A sum of squares for the XY model on a star with five arms

Each site has a spin ½ with Pauli matrices X, Y, Z, and a string is a product of these. Enclose the lowest eigenvalue E₀ of
  (a) H = −X₁X₂ − X₁X₃ − X₁X₄ − X₁X₅ − X₁X₆ − 2Y₁Y₂ − 2Y₁Y₃ − 2Y₁Y₄ − 2Y₁Y₅ − 2Y₁Y₆
  (b) H = X₁X₂ + X₁X₃ + X₁X₄ + X₁X₅ + X₁X₆ + Y₁Y₂ + Y₁Y₃ + Y₁Y₄ + Y₁Y₅ + Y₁Y₆

Bounds are rounded outwards (lower ones down, upper ones up). Percentages come from the rounded numbers as printed.

(a) Giving each term its own lowest eigenvalue, E₀ ≥ −15. The aim is to write the energy as a constant plus squares A†A, whose means cannot be negative. H is unchanged by the site permutations (2 3 4 5 6) and (2 3). Average the ground state over the group that these generate, and write ≃ between operators that then have equal means. Then H ≃ −5X₁X₂ − 10Y₁Y₂. In A†A, two strings with real coefficients leave a cross term only if they commute, and a relative factor i reverses that. Take
  A₁ = 9Y₁ − 9Y₄ + iX₁Z₂ + 2iX₁Z₃ + 3iZ₁X₄ − 2iX₁Z₄ + iX₁Z₅ + iX₁Z₆
    A₁†A₁ = 182 − 174Y₁Y₄ + 18Z₁Z₂ + 36Z₁Z₃ − 90X₁X₄ − 90Z₁Z₄ + 18Z₁Z₅ + 18Z₁Z₆ + 4Z₂Z₃ − 4Z₂Z₄ + 2Z₂Z₅ + 2Z₂Z₆ − 8Z₃Z₄ + 4Z₃Z₅ + 4Z₃Z₆ − 4Z₄Z₅ − 4Z₄Z₆ + 2Z₅Z₆ ≃ 182 − 174Y₁Y₂ − 90X₁X₂ − 2Z₂Z₃
Let W = A₁†A₁, and compare it with the energy term by term:
operator | coefficient in W | in 18H
X₁X₂ | −90 | −90
Y₁Y₂ | −174 | −180
Z₂Z₃ | −2 | 0
1 | 182 | 0
So 18H ≃ W − 182 − 6Y₁Y₂ + 2Z₂Z₃. As ⟨W⟩ ≥ 0 and no string's mean exceeds 1 in size, E₀ ≥ (−182 − 6 − 2)/18 = −95/9 ≥ −10.5556.

For an upper bound, take these blocks side by side (unnormalized, with Z = 1 on ↑):
  −3i|↑↑↑⟩ + 4|↑↑↓⟩ + 4|↑↓↑⟩ + 4i|↑↓↓⟩ + 4|↓↑↑⟩ + 4i|↓↑↓⟩ + 4i|↓↓↑⟩ − 3|↓↓↓⟩ on sites 1, 3 and 4, with ⟨X₁⟩ = 0, ⟨Y₁⟩ = ⟨Y₁Y₃⟩ = ⟨Y₁Y₄⟩ = 56/57, ⟨X₁X₃⟩ = ⟨X₁X₄⟩ = 8/57
  |↑⟩ + i|↓⟩ on site 2, with ⟨X₂⟩ = 0, ⟨Y₂⟩ = 1
  |↑⟩ + i|↓⟩ on site 5, with ⟨X₅⟩ = 0, ⟨Y₅⟩ = 1
  |↑⟩ + i|↓⟩ on site 6, with ⟨X₆⟩ = 0, ⟨Y₆⟩ = 1
A term's mean is the product of its parts' means in the blocks. This gives ⟨H⟩ = −8/57 − 8/57 − 2·(56/57) − 2·(56/57) − 2·(56/57) − 2·(56/57) − 2·(56/57) = −192/19 ≤ −10.1052.

Hence −10.5556 ≤ E₀ ≤ −10.1052, a gap of 4.5% of the trial energy's depth below the spectrum's mean (at 0). Numerically (uncertified) E₀ ≈ −10.3370, so the upper bound has 51% of the slack.

(b) Term by term, E₀ ≥ −10. Average as before. Then H ≃ 5X₁X₂ + 5Y₁Y₂. Take
  A₁ = 5Y₁ − 3Y₂ + 2Y₃ + 2Y₄ + 2Y₅ + 2Y₆ + 3iZ₁X₂ + 5iX₁Z₂ − 2iZ₁X₃ − 2iZ₁X₄ − 2iZ₁X₅ − 2iZ₁X₆
    A₁†A₁ = 100 + 20Y₁Y₃ + 20Y₁Y₄ + 20Y₁Y₅ + 20Y₁Y₆ + 32Z₁Z₂ + 20X₁X₃ + 20X₁X₄ + 20X₁X₅ + 20X₁X₆ − 12Y₂Y₃ − 12Y₂Y₄ − 12Y₂Y₅ − 12Y₂Y₆ + 8Y₃Y₄ + 8Y₃Y₅ + 8Y₃Y₆ − 8Z₁Z₃ + 8Y₄Y₅ + 8Y₄Y₆ − 8Z₁Z₄ + 8Y₅Y₆ − 8Z₁Z₅ − 8Z₁Z₆ − 12X₂X₃ − 12X₂X₄ − 12X₂X₅ − 12X₂X₆ + 8X₃X₄ + 8X₃X₅ + 8X₃X₆ + 8X₄X₅ + 8X₄X₆ + 8X₅X₆ ≃ 100 + 80Y₁Y₂ + 80X₁X₂
Let W = A₁†A₁:
operator | in W | in 16H
X₁X₂ | 80 | 80
Y₁Y₂ | 80 | 80
1 | 100 | 0
So 16H ≃ W − 100. As ⟨W⟩ ≥ 0, E₀ ≥ −25/4 = −6.25.

For an upper bound, start from the uniform mixture with X₁X₂ = X₁X₃ = X₁X₄ = X₁X₅ = X₁X₆ = −1. With c = cos θ and s = sin θ, U = exp(iθG/2) has U†PU = cP + i·sPG if P anticommutes with G. Apply U in turn for
  G = Z₁X₄Y₆, c₁ = 24/25, s₁ = −7/25
  G = Z₁Y₂X₆, c₂ = 24/25, s₂ = −7/25
  G = Z₁Y₄X₆, c₃ = 24/25, s₃ = −7/25
  G = Z₁Y₅X₆, c₄ = 40/41, s₄ = −9/41
Only products of the fixed strings have nonzero means in the starting state, so ⟨X₁X₂⟩ = −c₁c₃c₄ = −4608/5125, ⟨X₁X₃⟩ = −c₁c₂c₃c₄ = −110592/128125, ⟨X₁X₄⟩ = −c₁c₂c₄ = −4608/5125, ⟨X₁X₅⟩ = −c₁c₂c₃ = −13824/15625, ⟨X₁X₆⟩ = −c₂c₃c₄ = −4608/5125, ⟨Y₁Y₂⟩ = s₂c₃c₄ = −1344/5125, ⟨Y₁Y₃⟩ = 0, ⟨Y₁Y₄⟩ = c₂s₃c₄ = −1344/5125, ⟨Y₁Y₅⟩ = c₂c₃s₄ = −5184/25625, ⟨Y₁Y₆⟩ = s₁ = −7/25. This gives ⟨H⟩ = −4608/5125 − 110592/128125 − 4608/5125 − 13824/15625 − 4608/5125 − 1344/5125 − 1344/5125 − 5184/25625 − 7/25 ≤ −5.4520.

Hence −6.25 ≤ E₀ ≤ −5.4520, a gap of 15% of the trial energy's depth below the spectrum's mean (at 0). Numerically E₀ ≈ −6.0000, so the upper bound has 69% of the slack.